Extended Bose–Hubbard model on the plaquette square lattice at fixed chemical potential: moment bootstrap

Each site of the infinite plaquette square lattice (disjoint 2×2 plaquettes, joined by link bonds) holds any number of bosons, n = b†b. A site has 2 plaquette bonds and 2 link bonds.
H = −Σ_plaquette (b_i†b_j + h.c.) − 0.1 Σ_link (b_i†b_j + h.c.) + Σ_plaquette n_i n_j + 0.1 Σ_link n_i n_j + (5/2) Σ n_i(n_i − 1) − (5/2) Σ n_i.
Bound e, the lowest energy per site over all particle numbers.

Bounds and proved ranges are rounded outwards (lower ends down, upper ends up). Gaps come from the rounded bounds.

For a first lower bound, dropping (b_i − b_j)†(b_i − b_j) ≥ 0 and n_i n_j ≥ 0 from every bond leaves (5/2)n(n − 1) − 4.7n on each site. For n = 0, 1, 2, … this convex function starts 0, −4.7, −4.4, 0.9, so e ≥ −4.7.

Trial states give the upper bounds −2.173 from a mean-field product with ⟨n⟩ = 0.87 and |⟨b⟩| = 0.82; −2.424 from a product of clusters of 4 sites.

The bootstrap works with the moments of a large periodic lattice's ground state, which stays a ground state when averaged over the space group, complex conjugation and the global phase. Let 1 be a neighbour of site 0 across a plaquette bond and 2 be a neighbour across a link bond, and average over the choices. Then
e = −(5/2)⟨n⟩ + (5/2)⟨b†²b²⟩ − 2⟨b₀†b₁⟩ − 0.2⟨b₀†b₂⟩ + ⟨n₀n₁⟩ + 0.1⟨n₀n₂⟩.
Minimizing this under constraints that the ground state obeys gives a lower bound. For any operators O, the matrix ⟨O†O′⟩ is positive (positivity), and ⟨[H, O]⟩ = 0 (stationarity). As no O can lower the energy, the matrix G(O, O′) = ½⟨O†[H, O′] + O′†[H, O]⟩ is positive too (stability). For example,
G(b, b) = (5/2)⟨n⟩ − 5⟨b†²b²⟩ + 2⟨b₀†b₁⟩ + 0.2⟨b₀†b₂⟩ − 2⟨n₀n₁⟩ − 0.2⟨n₀n₂⟩
G(b†, b†) = −5/2 + 9.7⟨n⟩ + 5⟨b†²b²⟩ − 2⟨b₀†b₁⟩ − 0.2⟨b₀†b₂⟩ + 2⟨n₀n₁⟩ + 0.2⟨n₀n₂⟩
G(n, n) = 2⟨b₀†b₁⟩ + 0.2⟨b₀†b₂⟩
G(b², b²) = −10⟨b†³b³⟩ + 4⟨b₀†²b₀b₁⟩ + 0.4⟨b₀†²b₀b₂⟩ − 4⟨b₀†²b₁†b₀²b₁⟩ − 0.4⟨b₀†²b₂†b₀²b₂⟩
G(b†b², b†b²) = −(5/2)⟨b†²b²⟩ − (25/2)⟨b†³b³⟩ − 5⟨b†⁴b⁴⟩ + 4⟨b₀†²b₀b₁⟩ + 0.4⟨b₀†²b₀b₂⟩ − 2⟨b₀†²b₁†b₀²b₁⟩ − 0.2⟨b₀†²b₂†b₀²b₂⟩ + 2⟨b₀†³b₀²b₁⟩ + 0.2⟨b₀†³b₀²b₂⟩ − 2⟨b₀†³b₁†b₀³b₁⟩ − 0.2⟨b₀†³b₂†b₀³b₂⟩
G(b†², b†²) = 68.8⟨n⟩ + 60⟨b†²b²⟩ + 10⟨b†³b³⟩ − 8⟨b₀†b₁⟩ − 0.8⟨b₀†b₂⟩ + 16⟨n₀n₁⟩ + 1.6⟨n₀n₂⟩ − 4⟨b₀†²b₀b₁⟩ − 0.4⟨b₀†²b₀b₂⟩ + 4⟨b₀†²b₁†b₀²b₁⟩ + 0.4⟨b₀†²b₂†b₀²b₂⟩
G(b, b†b²) = −(5/2)⟨b†²b²⟩ − 5⟨b†³b³⟩ + 2⟨b₀†²b₀b₁⟩ + 0.2⟨b₀†²b₀b₂⟩ − 2⟨b₀†²b₁†b₀²b₁⟩ − 0.2⟨b₀†²b₂†b₀²b₂⟩

The first rung is positivity for the operators 1, b₀², b₀³, and b, b† and n on site 0 and its 4 neighbours. Later rungs add stationarity and stability, which grow with the moments in use, and these groups of operators with their adjoints (not counting any that the first rung has):
hops (8 operators): b_i†b_j, n_j on bonds at site 0
far (40 operators): b within three steps
two-step (28 operators): b_i†b_k for two-step paths that contain site 0
cubics (42 operators): b_i, n_i b_i, n_i b_j, b_i†b_j² on the hops' bonds
pairs (17 operators): b_i², b_i b_j there
quartics (25 operators): b_i†²b_i², b_i†²b_i b_j, n_i n_j there
integers: ⟨O†(n₀ − m)(n₀ − m − 1)O′⟩ is positive, for m = 0…3 and O of degree 2 or less
Each dual certificate is checked in interval arithmetic. Its residual is controlled by a priori bounds ⟨b†ᵏbᵏ⟩ ≤ 2.0, 1.9, 1.2, 1.1, … for k = 1, 2, …, which follow from G(bᵏ, bᵏ) ≥ 0.

Each row keeps the earlier constraints. Where there was a choice, the first column shows the gap that each candidate would leave, and the best was taken. Gaps to −2.424 are relative to the size of the best trial state's hopping energy, which is 1.60.
gap if added | added | moments | largest matrix | e ≥ | gap | seconds (other candidates excluded)
– | first rung | 15 | 6 | −3.601 | 74% | 0.04
– | stationarity and stability | 46 | 6 | −3.601 | 74% | 0.04
hops 18%, far 74%, two-step 43%, cubics 23%, pairs 74%, quartics 74%, integers 74% | hops | 201 | 14 | −2.718 | 18% | 0.1
far 18%, two-step 13%, cubics 12%, pairs 14%, quartics 12%, integers 18% | quartics | 445 | 39 | −2.616 | 12% | 0.4
far 12%, two-step 8.4%, cubics 10%, pairs 11%, integers 11% | two-step | 587 | 67 | −2.558 | 8.4% | 0.6
far 8.3%, cubics 6.0%, pairs 6.7%, integers 6.3% | cubics | 1394 | 67 | −2.520 | 6.0% | 4
far 5.0%, pairs 5.7%, integers 5.5% | far | 2898 | 67 | −2.504 | 5.0% | 23
pairs 4.7%, integers 4.6% | integers | 2922 | 67 | −2.497 | 4.6% | 25
– | pairs | 2922 | 67 | −2.496 | 4.5% | 28
The last rung has 206 stationarity equations. Its gap is 9.2% without stability, 6.9% without hops, 6.3% without two-step, 6.3% without quartics, 5.9% without cubics, 5.4% without far, 4.8% without stationarity, 4.7% without integers and 4.6% without pairs.

Some optimal moments of the first and last rungs follow. They are uncertified, and quantities at an optimum use their unrounded values. Extremizing a moment on the last rung, with the energy held below the best trial state's, proves a range for it. A dash marks a first-rung moment that isn't in e, or a range that wasn't calculated.
moment | first rung | last rung | proved range
⟨n⟩ | 1.00 | 0.90 | 0.77 to 1.02
⟨b†²b²⟩ | 0.00 | 0.25 | 0.14 to 0.39
⟨b₀†b₁⟩ | 1.00 | 0.76 | 0.64 to 0.87
⟨b₀†b₂⟩ | 1.000 | 0.471 | –
⟨n₀n₁⟩ | 1.000 | 0.667 | –
⟨b†³b³⟩ | – | 0.024 | –
At the last optimum, G(b, b†b²)² ≤ G(b, b) G(b†b², b†b²) reads 0.171² ≤ 1.13 × 0.539. The bounds leave open whether the density is exactly 1. In all, −2.496 ≤ e ≤ −2.424. Fitted to the last rung's moments, the operator A ≈ b₀ + 1.49n₀b₀ − 0.8 Σ_plaquette b_j − 0.11 Σ_link b_j − 0.0031n₀ Σ_plaquette b_j + 0.0028n₀ Σ_link b_j + 0.094 Σ_plaquette n_j b_j − 0.0003 Σ_link n_j b_j has ⟨A†A⟩ = 0.011 before rounding, against 0.90 for its first term alone, so its square is a nearly tight constraint.

With stationarity, stability, hops, quartics and two-step added, at other chemical potentials:
coefficient of Σ n | e ≥ | trial state's e | ⟨n⟩
0 | −0.762 | −0.685 | 0.38 to 0.67
−5/4 | −1.56 | −1.43 | 0.52 to 0.87
−15/4 | −3.78 | −3.64 | 0.87 to 1.22
−5 | −5.22 | −5.08 | 1.04 to 1.40